# What squares of pair operators can't prove: 4 electrons in 5 orbitals of the cation NC(F)[SiH2+]

The cation CH₅FNSi⁺ (SMILES NC(F)[SiH2+]). Bond lengths in Å: N–C 1.43; C–Si 1.94. We keep 4 electrons in 5 localized RHF/6-31G orbitals, and freeze the other 36. Filled in the mean field: 1 = σ(N–C), 2 = σ(C–Si). Empty: 3 = p(Si), 4 = σ*(C–Si), 5 = σ*(N–C).

H = Σ h_pq E_pq + ½ Σ (pq|rs) (E_pq E_rs − δ_qr E_ps), where E_pq = a†_p↑ a_q↑ + a†_p↓ a_q↓. It is defined by these rounded integrals, in units of 10 millihartree, with h_pq = h_qp and (pq|rs) = (qp|rs) = (rs|pq). Any others are zero.
h11 = −259, h22 = −221, h33 = −128, h44 = −149, h55 = −156, h12 = −18, h13 = 2, h14 = −3, h15 = 10, h24 = −27, h25 = 6, h34 = 1, h35 = 1, h45 = 3
(11|11) = 74, (11|22) = 39, (11|33) = 22, (11|44) = 37, (11|55) = 68, (22|22) = 58, (22|33) = 32, (22|44) = 48, (22|55) = 40, (33|33) = 38, (33|44) = 31, (33|55) = 22, (44|44) = 44, (44|55) = 38, (55|55) = 67
(12|12) = 2, (14|14) = 1, (15|15) = 17, (23|23) = 2, (24|24) = 12, (25|25) = 2, (34|34) = 2, (45|45) = 2
(11|12) = 2, (11|13) = −1, (11|15) = 4, (11|24) = 10, (11|25) = −3, (11|45) = −1, (22|12) = 2, (22|14) = 2, (22|15) = −8, (22|24) = 7, (22|25) = −1, (22|45) = −1, (33|14) = 1, (33|15) = −2, (33|24) = −5, (33|45) = −1, (44|12) = 1, (44|14) = 1, (44|15) = −8, (44|24) = 7, (44|25) = −1, (55|12) = 2, (55|13) = −1, (55|15) = 2, (55|24) = 12, (55|25) = −2
(12|14) = 1, (12|15) = −1, (12|24) = 1, (12|25) = −2, (12|45) = −1, (14|15) = −1, (14|25) = −1, (14|45) = −1, (15|24) = −5, (15|35) = −1, (15|45) = −1, (23|34) = −2, (25|45) = 2

Proved bounds are rounded outwards, and gaps and percentages come from the printed numbers. Means, estimates and other approximate numbers below are rounded one at a time, so a list of them can miss its exact total in the last digit, and one that shows as zero may just be small.

A lower bound L on the lowest energy E of 4 electrons is proved by writing H − L as a sum of squares |A|² = A†A, plus terms that vanish for 4 electrons. Suppose that each A is a linear combination of annihilators and products of two annihilators, or is the adjoint of one. These are the D and Q conditions on the two-electron density matrix. How high can L be? It can't exceed the mean of H under any linear rule for taking means that gives 1 the mean 1, those vanishing terms the mean 0, and each such square a nonnegative mean, even if no state has those means. The aim is to build such a rule by hand, with as low an energy as possible, and then to find a square of another type that rules it out.

## How pairs couple

The mean-field determinant Φ = |22000⟩ has the energy −2·259 − 2·221 + 74 + 58 + 4·39 − 2·2 = −676. Let P_pp = a_p↓ a_p↑ and P_pq = a_q↓ a_p↑ + a_p↓ a_q↑ remove singlet pairs, and let R_pq = (√2 a_q↑ a_p↑, a_q↓ a_p↑ + a_q↑ a_p↓, √2 a_q↓ a_p↓) remove a triplet pair. Write P12 for P_pq with p = 1 and q = 2, and so on. Each of these operators with p ≠ q is √2 times a normalized one.

H moves a normalized pair from the filled orbitals i, j to the empty orbitals a, b with the amplitude (ia|jb) + (ib|ja) for a singlet and (ia|jb) − (ib|ja) for a triplet, except that each doubly occupied orbital brings a factor 1/√2. Where that factor occurs once, we use 0.7, which keeps the numbers rational and just shrinks that excitation by 1%.

| singlet from | to 33 | to 34 | to 35 | to 44 | to 45 | to 55 |
| --- | --- | --- | --- | --- | --- | --- |
| 11 | 0 | 0 | 0 | 1 | −1.4 | 17 |
| 12 | 0 | 0 | 0 | 0 | −6 | 0 |
| 22 | 2 | 0 | 0 | 12 | 0 | 2 |

| triplet from | to 34 | to 35 | to 45 |
| --- | --- | --- | --- |
| 12 | 0 | 0 | 4 |

## A density matrix that no state has

In a real state, each excitation with the amplitude t has to be paid for with a probability t² of being excited. But pair operators can't tell whether several excitations share the same probability. Choose some filled orbitals and as many empty ones, and let Ω be Φ with all the electrons of the first moved into the second. Match the pairs in the first set one-to-one with those in the second, singlets with singlets and triplets with triplets, and let χ be the sum of those pair excitations of Φ, each with the sign that lowers the energy. Then take means with
ρ = (|Φ⟩⟨Φ| + t |χ⟩⟨Φ| + t |Φ⟩⟨χ| + t² |Ω⟩⟨Ω|)/(1 + t²).
With two or more orbitals in each set, this isn't a positive operator. But if A removes two electrons, with the vectors of coefficients x on the chosen filled pairs and y on the chosen empty ones, then |AΦ| ≥ |x|, |AΩ| ≥ |y| and |⟨Aχ|AΦ⟩| ≤ |x||y|. So the mean of |A|² is at least (|x| − t|y|)²/(1 + t²) ≥ 0. The same holds if A adds two, with x and y exchanged, and operators that add or remove one electron don't see χ at all. With v = −⟨χ|H|Φ⟩, which is the sum of the sizes of the matched amplitudes with each triplet counted three times, and Δ for the energy of Ω above Φ, the mean of H lies (2tv − t²Δ)/(1 + t²) below that in Φ. The best t makes this √(Δ²/4 + v²) − Δ/2. Of the choices that empty just one orbital, the table has only the main ones.

| emptied | filled | v for the best matching | Δ | lowering |
| --- | --- | --- | --- | --- |
| 1 | 5 | 17 | 203 | 1.41 |
| 2 | 4 | 12 | 124 | 1.15 |
| 12 | 34 | 12 | 324 | 0.44 |
| 12 | 35 | 17 + 2 = 19 | 301 | 1.19 |
| 12 | 45 | 17 + 6 + 12 + 3·4 = 47 | 325 | 6.66 |

The best choice has Ω = |00022⟩ and
χ = (−P55†P11 + 0.5 P45†P12 − P44†P22 − 0.5 R45†·R12) Φ.
The best t is the unrounded lowering divided by v, so take t = 0.14. The mean of H is then −676 − 6.79/1.0196 ≤ −682.65, and no proof from these squares can give a higher L.

For comparison, diagonalizing gives E ≈ −679.04, and solving the semidefinite program shows that the best such proof gives L ≈ −683.13 (both computed, not proved). So the true correlation energy is about 3.04, these squares allow 7.13, and ρ accounts for 88% of the difference.

## Looking for a square that it makes negative

The flaw in ρ is that one rare event, Ω, supports many excitations at once. An operator that undoes one electron's excitation can see that, because it meets every pair excitation that this electron is part of. So try squares of A + Σ c B, where A is E_ia, or the spin vector S_ia = ½ a_i† σ a_a with σ the Pauli matrices, and each B is an excitation E_bj or S_bj. Here i and j are among the orbitals that Ω empties, and a and b among those that it fills. Leaving out the factor 1/(1 + t²), the mean of |E_ia|² is 2t², from Ω, that of |E_bj|² is 2, from Φ, and that of E_ia†E_bj is t m, where m = ⟨χ|E_ai E_bj|Φ⟩. Different B have no cross terms. The best coefficients are therefore c = −t m/2, and leave (2 − Σ m²/2) t². For spin vectors, with m = ⟨χ|S_ai·S_bj|Φ⟩, each 2 becomes 1.5.

| A | m | lowest mean, divided by t² |
| --- | --- | --- |
| E15 | −2 with E51, 4 with E42 | −8.00 |
| E24 | 4 with E51, −2 with E42 | −8.00 |

The lowest mean is exactly zero for the other choices of A, which are E14, E25, S14, S15, S24 and S25.

So ρ fails the G condition. Take the square |E15 + 0.14 E51 − 0.28 E42|². Its values in Φ, between Φ and χ, and in Ω are 0.196, −1.4 and 2, so its mean is
(0.196 − 2.8 t + 2 t²)/(1 + t²) ≈ −0.15.
A square can't have a negative mean in any state, so no state, pure or mixed, has the one- and two-electron density matrices of ρ.

## What such squares add to the proof

A square can raise L only if it is negative under every rule that reaches L, and it stays useful in a tight proof only if it is nearly zero in the true ground state. These can pull apart, so beside each of the most negative ones, up to five in all, try the same operators with the coefficients that make it smallest in the ground state. The last column is the rise in the best L when that one square is allowed too (computed, not proved).

| operator to square | mean with ρ | mean in the ground state | rise in L |
| --- | --- | --- | --- |
| E15 + 0.14 E51 − 0.28 E42 | −0.154 | 0.122 | 0.46 |
| E15 + 0.08 E51 − 0.04 E42 | −0.034 | 0.000 | 1.64 |
| E24 − 0.28 E51 + 0.14 E42 | −0.154 | 0.121 | 0.45 |
| E24 − 0.04 E51 + 0.09 E42 | −0.036 | 0.001 | 1.02 |

## Result

It is proved that squares of pair operators alone can't give a bound above −682.65 for this Hamiltonian, which is about 36 millihartree below the computed E. With all the squares in the last table they would give about −680.55, and with every square of a one-electron operator (the full G condition) about −679.13.

# The same method for 4 electrons in 5 orbitals of the cation [CH2+]CC#CC

The cation C₅H₇⁺ (SMILES [CH2+]CC#CC, with its heavy atoms numbered from the left). Bond lengths in Å: C1–C2 1.41; C2–H8 1.11. We keep 4 electrons in 5 localized RHF/6-31G orbitals, and freeze the other 32. Filled in the mean field: 1 = σ(C2–H8), 2 = σ(C1–C2). Empty: 3 = p(C1), 4 = σ*(C1–C2), 5 = σ*(C2–H8).

H = Σ h_pq E_pq + ½ Σ (pq|rs) (E_pq E_rs − δ_qr E_ps), where E_pq = a†_p↑ a_q↑ + a†_p↓ a_q↓. It is defined by these rounded integrals, in units of 10 millihartree, with h_pq = h_qp and (pq|rs) = (qp|rs) = (rs|pq). Any others are zero.
h11 = −236, h22 = −270, h33 = −175, h44 = −157, h55 = −151, h12 = −15, h13 = 5, h14 = 6, h15 = −18, h23 = −1, h24 = 14, h25 = −5, h34 = −2, h35 = −3, h45 = 3
(11|11) = 63, (11|22) = 43, (11|33) = 32, (11|44) = 44, (11|55) = 61, (22|22) = 74, (22|33) = 51, (22|44) = 66, (22|55) = 41, (33|33) = 57, (33|44) = 49, (33|55) = 30, (44|44) = 64, (44|55) = 43, (55|55) = 63
(12|12) = 2, (13|13) = 3, (14|14) = 2, (15|15) = 15, (23|23) = 3, (24|24) = 15, (25|25) = 2, (34|34) = 3, (35|35) = 1, (45|45) = 2
(11|12) = 3, (11|13) = −8, (11|14) = −1, (11|24) = −8, (11|25) = 2, (11|34) = 1, (11|35) = −1, (11|45) = −1, (22|12) = 1, (22|13) = 2, (22|14) = −3, (22|15) = 10, (22|24) = 1, (22|25) = 1, (22|35) = −2, (33|13) = 5, (33|14) = −2, (33|15) = 4, (33|24) = 9, (33|35) = −1, (44|12) = 1, (44|14) = −2, (44|15) = 11, (44|24) = −2, (44|35) = −3, (55|12) = 2, (55|13) = −8, (55|15) = −3, (55|24) = −9, (55|25) = 2, (55|34) = 1, (55|45) = −1
(12|13) = −1, (12|14) = −1, (12|23) = 1, (12|24) = −1, (12|25) = 2, (12|34) = 2, (12|45) = −2, (13|24) = 5, (13|25) = −1, (14|15) = −1, (14|23) = 1, (14|24) = −1, (14|25) = −1, (14|45) = 2, (15|24) = −4, (15|35) = −4, (15|45) = 1, (23|34) = 3, (24|35) = 1, (25|34) = 1, (25|45) = −2, (34|45) = −1

A lower bound L on the lowest energy E of 4 electrons is proved by writing H − L as a sum of squares |A|² = A†A, plus terms that vanish for 4 electrons. Suppose that each A is a linear combination of annihilators and products of two annihilators, or is the adjoint of one.

## How pairs couple

The mean-field determinant Φ = |22000⟩ has the energy −2·236 − 2·270 + 63 + 74 + 4·43 − 2·2 = −707.

| singlet from | to 33 | to 34 | to 35 | to 44 | to 45 | to 55 |
| --- | --- | --- | --- | --- | --- | --- |
| 11 | 3 | 0 | 0 | 2 | −1.4 | 15 |
| 12 | 0 | 6 | −1 | −1.4 | −5 | 0 |
| 22 | 3 | 0 | 0 | 15 | 0 | 2 |

| triplet from | to 34 | to 35 | to 45 |
| --- | --- | --- | --- |
| 12 | 4 | −1 | 3 |

## A density matrix that no state has

Of the choices that empty just one orbital, the table has only the main ones.

| emptied | filled | v for the best matching | Δ | lowering |
| --- | --- | --- | --- | --- |
| 1 | 5 | 15 | 162 | 1.38 |
| 2 | 4 | 15 | 220 | 1.02 |
| 12 | 34 | 3 + 6 + 15 + 3·4 = 36 | 354 | 3.62 |
| 12 | 35 | 15 + 1 + 3 + 3·1 = 22 | 293 | 1.64 |
| 12 | 45 | 15 + 5 + 15 + 3·3 = 44 | 386 | 4.95 |

The best choice has Ω = |00022⟩ and
χ = (−P55†P11 + 0.5 P45†P12 − P44†P22 − 0.5 R45†·R12) Φ.
The best t is the unrounded lowering divided by v, so take t = 0.11. The mean of H is then −707 − 5.0094/1.0121 ≤ −711.94, and no proof from these squares can give a higher L.

For comparison, diagonalizing gives E ≈ −710.30, and solving the semidefinite program shows that the best such proof gives L ≈ −715.16 (both computed, not proved). So the true correlation energy is about 3.30, these squares allow 8.16, and ρ accounts for 34% of the difference.

## Looking for a square that it makes negative

| A | m | lowest mean, divided by t² |
| --- | --- | --- |
| E15 | −2 with E51, 4 with E42 | −8.00 |
| E24 | 4 with E51, −2 with E42 | −8.00 |

The lowest mean is exactly zero for the other choices of A, which are E14, E25, S14, S15, S24 and S25.

So ρ fails the G condition. Take the square |E15 + 0.11 E51 − 0.22 E42|². Its values in Φ, between Φ and χ, and in Ω are 0.121, −1.1 and 2, so its mean is
(0.121 − 2.2 t + 2 t²)/(1 + t²) ≈ −0.096.
A square can't have a negative mean in any state, so no state, pure or mixed, has the one- and two-electron density matrices of ρ.

## What such squares add to the proof

The last column is the rise in the best L when that one square is allowed too (computed, not proved).

| operator to square | mean with ρ | mean in the ground state | rise in L |
| --- | --- | --- | --- |
| E15 + 0.11 E51 − 0.22 E42 | −0.096 | 0.076 | 0.05 |
| E15 + 0.09 E51 − 0.03 E42 | −0.024 | 0.001 | 0.62 |
| E24 − 0.22 E51 + 0.11 E42 | −0.096 | 0.084 | 0.01 |
| E24 − 0.03 E51 + 0.07 E42 | −0.021 | 0.006 | 0.05 |

## Result

It is proved that squares of pair operators alone can't give a bound above −711.94 for this Hamiltonian, which is about 16 millihartree below the computed E. With all the squares in the last table they would give about −714.52, and with every square of a one-electron operator (the full G condition) about −710.45.

# The same method for 4 electrons in 5 orbitals of the cation [CH2+]CC#CC with its C1–C2 bond stretched to 1.95 Å

The cation C₅H₇⁺ (SMILES [CH2+]CC#CC, with its heavy atoms numbered from the left), with its C1–C2 bond stretched from 1.41 to 1.95 Å. Bond lengths in Å: C2–H8 1.11. We keep 4 electrons in 5 localized RHF/6-31G orbitals, and freeze the other 32. Filled in the mean field: 1 = σ(C2–H8), 2 = σ(C1–C2). Empty: 3 = p(C1), 4 = σ*(C1–C2), 5 = σ*(C2–H8).

H = Σ h_pq E_pq + ½ Σ (pq|rs) (E_pq E_rs − δ_qr E_ps), where E_pq = a†_p↑ a_q↑ + a†_p↓ a_q↓. It is defined by these rounded integrals, in units of 10 millihartree, with h_pq = h_qp and (pq|rs) = (qp|rs) = (rs|pq). Any others are zero.
h11 = −222, h22 = −207, h33 = −156, h44 = −166, h55 = −136, h12 = −9, h13 = 2, h14 = 5, h15 = −13, h23 = −2, h24 = 11, h25 = −4, h34 = −1, h35 = −1, h45 = 7
(11|11) = 67, (11|22) = 34, (11|33) = 24, (11|44) = 43, (11|55) = 63, (22|22) = 58, (22|33) = 48, (22|44) = 51, (22|55) = 32, (33|33) = 60, (33|44) = 39, (33|55) = 22, (44|44) = 56, (44|55) = 42, (55|55) = 63
(12|12) = 1, (13|13) = 1, (14|14) = 3, (15|15) = 16, (23|23) = 5, (24|24) = 13, (25|25) = 1, (34|34) = 2, (45|45) = 2
(11|13) = −4, (11|15) = 1, (11|23) = 1, (11|24) = −10, (11|25) = 3, (11|45) = −1, (22|12) = 2, (22|13) = 1, (22|14) = −3, (22|15) = 6, (22|24) = 6, (22|45) = −2, (33|12) = 1, (33|13) = 3, (33|14) = −2, (33|15) = 3, (33|24) = 13, (33|25) = −1, (33|45) = −1, (44|12) = 2, (44|13) = −1, (44|14) = −2, (44|15) = 11, (44|24) = −5, (44|35) = −1, (55|13) = −4, (55|15) = −3, (55|23) = 1, (55|24) = −9, (55|25) = 2
(12|14) = −2, (12|15) = 1, (12|23) = 1, (12|25) = 1, (12|45) = −1, (13|24) = 2, (14|15) = −1, (14|25) = −1, (14|45) = 2, (15|24) = −4, (15|25) = −1, (15|35) = −1, (23|34) = 3, (24|25) = −1, (24|45) = −1, (25|45) = −1

A lower bound L on the lowest energy E of 4 electrons is proved by writing H − L as a sum of squares |A|² = A†A, plus terms that vanish for 4 electrons. Suppose that each A is a linear combination of annihilators and products of two annihilators, or is the adjoint of one.

## How pairs couple

The mean-field determinant Φ = |22000⟩ has the energy −2·222 − 2·207 + 67 + 58 + 4·34 − 2·1 = −599.

| singlet from | to 33 | to 34 | to 35 | to 44 | to 45 | to 55 |
| --- | --- | --- | --- | --- | --- | --- |
| 11 | 1 | 0 | 0 | 3 | −1.4 | 16 |
| 12 | 0 | 2 | 0 | 0 | −5 | −1.4 |
| 22 | 5 | 0 | 0 | 13 | −1.4 | 1 |

| triplet from | to 34 | to 35 | to 45 |
| --- | --- | --- | --- |
| 12 | 2 | 0 | 3 |

## A density matrix that no state has

Of the choices that empty just one orbital, the table has only the main ones.

| emptied | filled | v for the best matching | Δ | lowering |
| --- | --- | --- | --- | --- |
| 1 | 5 | 16 | 160 | 1.58 |
| 2 | 4 | 13 | 112 | 1.49 |
| 12 | 34 | 1 + 2 + 13 + 3·2 = 22 | 223 | 2.15 |
| 12 | 35 | 16 + 5 = 21 | 226 | 1.93 |
| 12 | 45 | 16 + 5 + 13 + 3·3 = 43 | 278 | 6.50 |

The best choice has Ω = |00022⟩ and
χ = (−P55†P11 + 0.5 P45†P12 − P44†P22 − 0.5 R45†·R12) Φ.
The best t is the unrounded lowering divided by v, so take t = 0.15. The mean of H is then −599 − 6.645/1.0225 ≤ −605.49, and no proof from these squares can give a higher L.

For comparison, diagonalizing gives E ≈ −603.10, and solving the semidefinite program shows that the best such proof gives L ≈ −610.16 (both computed, not proved). So the true correlation energy is about 4.10, these squares allow 11.16, and ρ accounts for 34% of the difference.

## Looking for a square that it makes negative

| A | m | lowest mean, divided by t² |
| --- | --- | --- |
| E15 | −2 with E51, 4 with E42 | −8.00 |
| E24 | 4 with E51, −2 with E42 | −8.00 |

The lowest mean is exactly zero for the other choices of A, which are E14, E25, S14, S15, S24 and S25.

So ρ fails the G condition. Take the square |E15 + 0.15 E51 − 0.3 E42|². Its values in Φ, between Φ and χ, and in Ω are 0.225, −1.5 and 2, so its mean is
(0.225 − 3 t + 2 t²)/(1 + t²) ≈ −0.18.
A square can't have a negative mean in any state, so no state, pure or mixed, has the one- and two-electron density matrices of ρ.

## What such squares add to the proof

The last column is the rise in the best L when that one square is allowed too (computed, not proved).

| operator to square | mean with ρ | mean in the ground state | rise in L |
| --- | --- | --- | --- |
| E15 + 0.15 E51 − 0.3 E42 | −0.176 | 0.145 | 0.03 |
| E15 + 0.1 E51 − 0.03 E42 | −0.029 | 0.001 | 0.18 |
| E24 − 0.3 E51 + 0.15 E42 | −0.176 | 0.149 | 0.00 |
| E24 − 0.03 E51 + 0.11 E42 | −0.030 | 0.006 | 0.00 |

## Result

It is proved that squares of pair operators alone can't give a bound above −605.49 for this Hamiltonian, which is about 24 millihartree below the computed E. With all the squares in the last table they would give about −609.98, and with every square of a one-electron operator (the full G condition) about −603.39.

# The same method for 4 electrons in 5 orbitals of the cation [CH2+]CC#CC with its C1–C2 bond stretched to 2.35 Å

The cation C₅H₇⁺ (SMILES [CH2+]CC#CC, with its heavy atoms numbered from the left), with its C1–C2 bond stretched from 1.41 to 2.35 Å. Bond lengths in Å: C2–H8 1.11. We keep 4 electrons in 5 localized RHF/6-31G orbitals, and freeze the other 32. Filled in the mean field: 1 = σ(C2–H8), 2 = σ(C1–C2). Empty: 3 = p(C1), 4 = σ*(C1–C2), 5 = σ*(C2–H8).

H = Σ h_pq E_pq + ½ Σ (pq|rs) (E_pq E_rs − δ_qr E_ps), where E_pq = a†_p↑ a_q↑ + a†_p↓ a_q↓. It is defined by these rounded integrals, in units of 10 millihartree, with h_pq = h_qp and (pq|rs) = (qp|rs) = (rs|pq). Any others are zero.
h11 = −213, h22 = −183, h33 = −145, h44 = −157, h55 = −126, h12 = −4, h13 = 1, h14 = 4, h15 = −9, h23 = −1, h24 = 6, h25 = −2, h35 = −1, h45 = 9
(11|11) = 68, (11|22) = 28, (11|33) = 20, (11|44) = 44, (11|55) = 63, (22|22) = 56, (22|33) = 49, (22|44) = 40, (22|55) = 27, (33|33) = 61, (33|44) = 31, (33|55) = 19, (44|44) = 52, (44|55) = 42, (55|55) = 63
(12|12) = 1, (14|14) = 3, (15|15) = 16, (23|23) = 6, (24|24) = 10, (25|25) = 1, (34|34) = 1, (45|45) = 2
(11|12) = −1, (11|13) = −2, (11|14) = 1, (11|15) = 1, (11|23) = 1, (11|24) = −8, (11|25) = 2, (22|12) = 1, (22|13) = 1, (22|14) = −2, (22|15) = 4, (22|24) = 10, (22|25) = −1, (22|45) = −2, (33|12) = 1, (33|13) = 1, (33|14) = −1, (33|15) = 2, (33|24) = 12, (33|25) = −1, (33|45) = −1, (44|12) = 1, (44|13) = −1, (44|14) = −1, (44|15) = 11, (44|24) = −6, (55|12) = −1, (55|13) = −2, (55|14) = 1, (55|15) = −3, (55|23) = 1, (55|24) = −8, (55|25) = 2
(12|14) = −1, (12|15) = 1, (12|45) = −1, (13|24) = 1, (14|15) = −1, (14|25) = −1, (14|45) = 2, (15|24) = −3, (15|25) = −1, (15|35) = −1, (23|34) = 2, (24|25) = −1, (24|45) = −1, (25|45) = −1

A lower bound L on the lowest energy E of 4 electrons is proved by writing H − L as a sum of squares |A|² = A†A, plus terms that vanish for 4 electrons. Suppose that each A is a linear combination of annihilators and products of two annihilators, or is the adjoint of one.

## How pairs couple

The mean-field determinant Φ = |22000⟩ has the energy −2·213 − 2·183 + 68 + 56 + 4·28 − 2·1 = −558.

| singlet from | to 33 | to 34 | to 35 | to 44 | to 45 | to 55 |
| --- | --- | --- | --- | --- | --- | --- |
| 11 | 0 | 0 | 0 | 3 | −1.4 | 16 |
| 12 | 0 | 1 | 0 | 0 | −4 | −1.4 |
| 22 | 6 | 0 | 0 | 10 | −1.4 | 1 |

| triplet from | to 34 | to 35 | to 45 |
| --- | --- | --- | --- |
| 12 | 1 | 0 | 2 |

## A density matrix that no state has

Of the choices that empty just one orbital, the table has only the main ones.

| emptied | filled | v for the best matching | Δ | lowering |
| --- | --- | --- | --- | --- |
| 1 | 5 | 16 | 165 | 1.54 |
| 2 | 3 | 6 | 51 | 0.70 |
| 2 | 4 | 10 | 108 | 0.92 |
| 12 | 34 | 1 + 10 + 3·1 = 14 | 189 | 1.03 |
| 12 | 35 | 16 + 6 = 22 | 216 | 2.22 |
| 12 | 45 | 16 + 4 + 10 + 3·2 = 36 | 271 | 4.70 |

The best choice has Ω = |00022⟩ and
χ = (−P55†P11 + 0.5 P45†P12 − P44†P22 − 0.5 R45†·R12) Φ.
The best t is the unrounded lowering divided by v, so take t = 0.13. The mean of H is then −558 − 4.7801/1.0169 ≤ −562.70, and no proof from these squares can give a higher L.

For comparison, diagonalizing gives E ≈ −561.83, and solving the semidefinite program shows that the best such proof gives L ≈ −568.95 (both computed, not proved). So the true correlation energy is about 3.83, these squares allow 10.95, and ρ accounts for 12% of the difference.

## Looking for a square that it makes negative

| A | m | lowest mean, divided by t² |
| --- | --- | --- |
| E15 | −2 with E51, 4 with E42 | −8.00 |
| E24 | 4 with E51, −2 with E42 | −8.00 |

The lowest mean is exactly zero for the other choices of A, which are E14, E25, S14, S15, S24 and S25.

So ρ fails the G condition. Take the square |E15 + 0.13 E51 − 0.26 E42|². Its values in Φ, between Φ and χ, and in Ω are 0.169, −1.3 and 2, so its mean is
(0.169 − 2.6 t + 2 t²)/(1 + t²) ≈ −0.13.
A square can't have a negative mean in any state, so no state, pure or mixed, has the one- and two-electron density matrices of ρ.

## What such squares add to the proof

The last column is the rise in the best L when that one square is allowed too (computed, not proved).

| operator to square | mean with ρ | mean in the ground state | rise in L |
| --- | --- | --- | --- |
| E15 + 0.13 E51 − 0.26 E42 | −0.133 | 0.106 | 0.00 |
| E15 + 0.1 E51 − 0.03 E42 | −0.027 | 0.001 | 0.00 |
| E24 − 0.26 E51 + 0.13 E42 | −0.133 | 0.117 | 0.00 |
| E24 − 0.03 E51 + 0.1 E42 | −0.027 | 0.011 | 0.00 |

To these digits, none of these squares raises L by itself.

## Result

It is proved that squares of pair operators alone can't give a bound above −562.70 for this Hamiltonian, which is about 8.7 millihartree below the computed E. With all the squares in the last table they would give about −568.95, and with every square of a one-electron operator (the full G condition) about −562.16.